Bounds on CH₂⁶⁺ (isosceles triangle with apex angle 90°, R = 1 bohr) carried over from other molecules

Two electrons move in the continuum around fixed nuclei: H(1) and H(2) are each a distance R from C, at an angle of 90°, where R = 1. In atomic units Ĥ = h₁ + h₂ + 1/r₁₂, with h = −∇²/2 − 1/r_H(1) − 6/r_C − 1/r_H(2). Energies omit the nuclear repulsion, 2·6/1 + 1/1.414 ≈ 12.707. The point group is C2v, with H(1) at (0, 0.71, −0.53), C at (0, 0, 0.18) and H(2) at (0, −0.71, −0.53). How well do certified results for other charges and sizes bound the energy E of its lowest singlet and triplet, with no new integral?

Bounds are rounded outwards (lower ones down, upper ones up), with L/κ and its weighted sum rounded down and the cost of missing charge up. Percentages come from the printed numbers.

Let another molecule have the certified lower bound L, and fit on some of these centres when enlarged κ times. Scaling gives κT − ΣZ/r + 1/r₁₂ ≥ L/κ with its charges Z, where T is the kinetic energy. Averaging over equivalent placings shares those charges out. From a library of solved molecules of comparable charge and size, a linear program picks some, with weights w that use no more repulsion than Ĥ has (Σw ≤ 1), and leave a share t = 1 − Σwκ ≥ 0 of T. If charges totalling z are missing once w is rounded down, they and tT are bounded like a hydrogenic atom, which costs z²/t for singlets and 5z²/(8t) for triplets. Then E is at least Σ wL/κ less that cost. Each row names a molecule, its charges and the centres that it is put on, and κ is the first two centres' distance here over that in the molecule (rounded up if irrational). The linear program is run with molecules of up to two and then three centres, and a run is left out if it closes under a tenth of the remaining gap to the direct upper bound below.

singlets of diatomics | L | κ | Z at H(1) | Z at C | L/κ | w
BHe⁵⁺ (5, 2) on C, H(1) | −25.252 | 1/1.25 = 0.8 | 1 | 5 | −31.565 | 0.906
FHe⁹⁺ (9, 2) on C, H(1) | −82.228 | 1/0.6 = 5/3 | 1 | 9 | −49.337 | 0.093
weighted sum |  | 0.8798 | 0.999 | 5.367 | −33.1863 | 0.999

With z = 2·0.001 + 0.633 and t = 0.1202, E ≥ −33.1863 − 3.3547 = −36.5410. From above, the library's best singlet trial function for this shape, that of BeHe₂⁶⁺ (2, 4, 2) on H(1), C, H(2), with κ = 2/3, has T ≤ 13.487, 1/r₁₂ ≤ 2.164 and Σ1/r ≥ 1.362 at H(1)/H(2) and 7.309 at C, so E ≤ 13.487/(2/3)² + (2.164 − 2·1.362 − 6·7.309)/(2/3) ≤ −36.275.

triplets of diatomics | L | κ | Z at H(1) | Z at C | L/κ | w
BHe⁵⁺ (5, 2) on C, H(1) | −19.284 | 1/1.25 = 0.8 | 1 | 5 | −24.105 | 0.835
FHe⁹⁺ (9, 2) on C, H(1) | −57.322 | 1/0.6 = 5/3 | 1 | 9 | −34.394 | 0.164
weighted sum |  | 353/375 | 0.999 | 5.651 | −25.7683 | 0.999

With z = 2·0.001 + 0.349 and t = 22/375, E ≥ −25.7683 − 1.3126 = −27.0809.

triplets of up to three centres | L | κ | Z at H(1) | Z at C | L/κ | w
BeH₂⁴⁺ (1, 4, 1) on H(1), C, H(2) | −12.744 | 1/1.25 = 0.8 | 1 | 4 | −15.930 | 1/12
BeHe₂⁶⁺ (2, 4, 2) on H(1), C, H(2) | −15.784 | 1/1.5 = 2/3 | 2 | 4 | −23.676 | 11/36
NeH⁹⁺ (10, 1) on C, H(1) | −64.576 | 1/0.6 = 5/3 | 0.5 | 10 | −38.746 | 5/18
BH⁴⁺ (5, 1) on C, H(1) | −16.707 | 1/1.25 = 0.8 | 0.5 | 5 | −20.884 | 1/3
weighted sum |  | 1 | 1 | 6 | −26.2860 | 1

No charge is missing, so E ≥ −26.2860. From above, the library's best triplet trial function for this shape, that of BH₂⁵⁺ (1, 5, 1) on H(1), C, H(2), with κ = 1, has T ≤ 15.760, 1/r₁₂ ≤ 1.039 and Σ1/r ≥ 2.304 at H(1)/H(2) and 6.238 at C, so E ≤ 15.760 + (1.039 − 2·2.304 − 6·6.238) ≤ −25.237.

Solving this system directly shows the losses. In brackets is each bound's distance from the direct upper bound, relative to the ionization energy (the ion's ground energy, from a separate trial function, less this level's upper bound: −20.004 + 36.415 = 16.411 for ¹A₁, −20.004 + 25.819 = 5.815 for ³A₁):

spin | direct enclosure | direct, without electron repulsion | carried lower bounds | carried upper bound
singlet | [−36.4157899, −36.4157765] | −40.014 (22%) | −36.5410 (0.76%) | −36.275 (0.86%)
triplet | [−25.819856, −25.819240] | −27.055 (21%) | −27.0809 (22%), −26.2860 (8.0%) | −25.237 (10%)

The carried bounds alone put the triplet at least 9.9890 above the singlet.